Four estimates tested against bounds for hard-core bosons on a graph of six sites and seven bonds

The bonds ⟨ij⟩ are 1–2, 1–3, 2–3, 2–4, 3–4, 4–5, 4–6. N bosons, at most one to a site, have H = Σ [V nᵢnⱼ − t(bᵢ†bⱼ + bⱼ†bᵢ)]. On which side of the lowest eigenvalue E₀ do the usual estimates from three moments of a state φ fall?
  (a) N = 3; t = 3 on 2–3, 4–5, 4–6 and 1 elsewhere; V = −1 on 1–2, 1–3 and −4 elsewhere; φ is built from a configuration of lowest energy
  (b) N = 3; t = 3; V = −4; φ is built from a configuration of lowest energy

Bounds are rounded outwards (lower ones down, upper ones up), while estimates and Ritz values are rounded to the nearest. Percentages come from the rounded numbers as printed.

(a) No off-diagonal element is positive, so by Perron–Frobenius some ground state is nonnegative and has every symmetry. Up to the site permutations (2 3) and (5 6), the amplitudes (with their weights) are ψ₁ on 111000 (1), ψ₂ on 110100 (2), ψ₃ on 110010 (4), ψ₄ on 100110 (2), ψ₅ on 100011 (1), ψ₆ on 011100 (1), ψ₇ on 011010 (2), ψ₈ on 010110 (4), ψ₉ on 010011 (2), ψ₁₀ on 000111 (1). The weight w counts the configurations that share an amplitude. H is symmetric for the squared norm Σ wψ², and ⟨H⟩ = Σ wψ(Hψ)/Σ wψ². On the amplitudes, H acts as
  (Hψ)₁ = −6ψ₁ − 2ψ₂
  (Hψ)₂ = −ψ₁ − 8ψ₂ − 6ψ₃ − ψ₆
  (Hψ)₃ = −3ψ₂ − 4ψ₃ − ψ₄ − ψ₇
  (Hψ)₄ = −2ψ₃ − 4ψ₄ − 3ψ₅ − 2ψ₈
  (Hψ)₅ = −6ψ₄ − 2ψ₉
  (Hψ)₆ = −2ψ₂ − 12ψ₆ − 6ψ₇
  (Hψ)₇ = −2ψ₃ − 3ψ₆ − 4ψ₇ − 2ψ₈
  (Hψ)₈ = −ψ₄ − ψ₇ − 11ψ₈ − 3ψ₉
  (Hψ)₉ = −ψ₅ − 6ψ₈ − 3ψ₉ − ψ₁₀
  (Hψ)₁₀ = −2ψ₉ − 8ψ₁₀

φ = (0, 0, 0, 0, 0, 1, 0, 0, 0, 0) has Hφ = (0, −1, 0, 0, 0, −12, −3, 0, 0, 0) and H²φ = (2, 20, 6, 0, 0, 164, 48, 3, 0, 0). Its means of H, H² and H³ are −12, 164, −2296, so its energy is η = −12, with variance σ² = 20 and third central moment κ = 152. In the span of φ and Hφ, the Ritz values are η + y ± √(y² + σ²) with y = κ/(2σ²), here −41/5 ± √(361/25 + 20) ≈ −14.069, −2.331, and φ's squared overlap with the lower state is p = [1 + y/√(y² + σ²)]/2 ≈ 0.824.

For any positive ψ, the lowest level is a weighted average of the entry-by-entry ratios Hψ/ψ, as the overlap of ψ with that nonnegative ground state shows. So the least ratio is a lower bound (Barta), while ⟨H⟩ is an upper bound. ψ = (4, 16, 7, 6, 4, 57, 20, 14, 8, 3) gives Hψ = (−56, −231, −102, −78, −52, −836, −293, −204, −115, −40), with ratios of about −14, −14.44, −14.57, −13, −13, −14.67, −14.65, −14.57, −14.375, −13.33. The least gives E₀ ≥ −44/3 ≥ −14.6667, and ⟨H⟩ = (−224 − 7392 − 2856 − 936 − 208 − 47652 − 11720 − 11424 − 1840 − 120)/(16 + 512 + 196 + 72 + 16 + 3249 + 800 + 784 + 128 + 9) ≤ −14.5921.

Hence −14.6667 ≤ E₀ ≤ −14.5921, a gap of 2.9% of the trial energy's depth below the best unsymmetrized configuration (at −12). Numerically (uncertified) E₀ ≈ −14.6021, so the lower bound has 87% of the slack.

Set against that enclosure, the estimates from φ (with the Ritz values and p unrounded) are
  Weinstein, η − σ: −16.472, below E₀
  Temple, η − σ²/(β − η) with the upper Ritz value for β: −14.069, above E₀
  Davidson, which multiplies the lower Ritz value's gain on η by 2 − p: −14.433, above E₀
  connected moments, η − σ⁴/κ: −14.632, undecided
Temple's formula has returned the lower Ritz value, an upper bound: it needs a β that is at most the second level.

(b) Now
  (Hψ)₁ = −12ψ₁ − 6ψ₂
  (Hψ)₂ = −3ψ₁ − 11ψ₂ − 6ψ₃ − 3ψ₆
  (Hψ)₃ = −3ψ₂ − 7ψ₃ − 3ψ₄ − 3ψ₇
  (Hψ)₄ = −6ψ₃ − 4ψ₄ − 3ψ₅ − 6ψ₈
  (Hψ)₅ = −6ψ₄ − 6ψ₉
  (Hψ)₆ = −6ψ₂ − 12ψ₆ − 6ψ₇
  (Hψ)₇ = −6ψ₃ − 3ψ₆ − 4ψ₇ − 6ψ₈
  (Hψ)₈ = −3ψ₄ − 3ψ₇ − 11ψ₈ − 3ψ₉
  (Hψ)₉ = −3ψ₅ − 6ψ₈ − 3ψ₉ − 3ψ₁₀
  (Hψ)₁₀ = −6ψ₉ − 8ψ₁₀

φ = (1, 0, 0, 0, 0, 0, 0, 0, 0, 0) has Hφ = (−12, −3, 0, 0, 0, 0, 0, 0, 0, 0) and H²φ = (162, 69, 9, 0, 0, 18, 0, 0, 0, 0). Its means of H, H² and H³ are −12, 162, −2358, so η = −12, with σ² = 18 and κ = 18. The Ritz values are −23/2 ± √(1/4 + 18) ≈ −15.772, −7.228, and p ≈ 0.559.

ψ = (36, 46, 21, 17, 8, 56, 26, 18, 9, 5) gives Hψ = (−708, −908, −414, −326, −156, −1104, −506, −354, −174, −94), with ratios of about −19.67, −19.74, −19.71, −19.18, −19.5, −19.71, −19.46, −19.67, −19.33, −18.8. The least gives E₀ ≥ −454/23 ≥ −19.7392, and ⟨H⟩ = (−25488 − 83536 − 34776 − 11084 − 1248 − 61824 − 26312 − 25488 − 3132 − 470)/(1296 + 4232 + 1764 + 578 + 64 + 3136 + 1352 + 1296 + 162 + 25) ≤ −19.6589.

Hence −19.7392 ≤ E₀ ≤ −19.6589, a gap of 1.0% of the trial energy's depth below the best unsymmetrized configuration (at −12). Numerically E₀ ≈ −19.6615, so the lower bound has 97% of the slack.

Set against that enclosure, the estimates from φ (with the Ritz values and p unrounded) are
  Weinstein: −16.243, above E₀
  Temple: −15.772, above E₀
  Davidson: −17.437, above E₀
  connected moments: −30.000, below E₀
Weinstein's interval η ± σ always holds some level, but here not the lowest.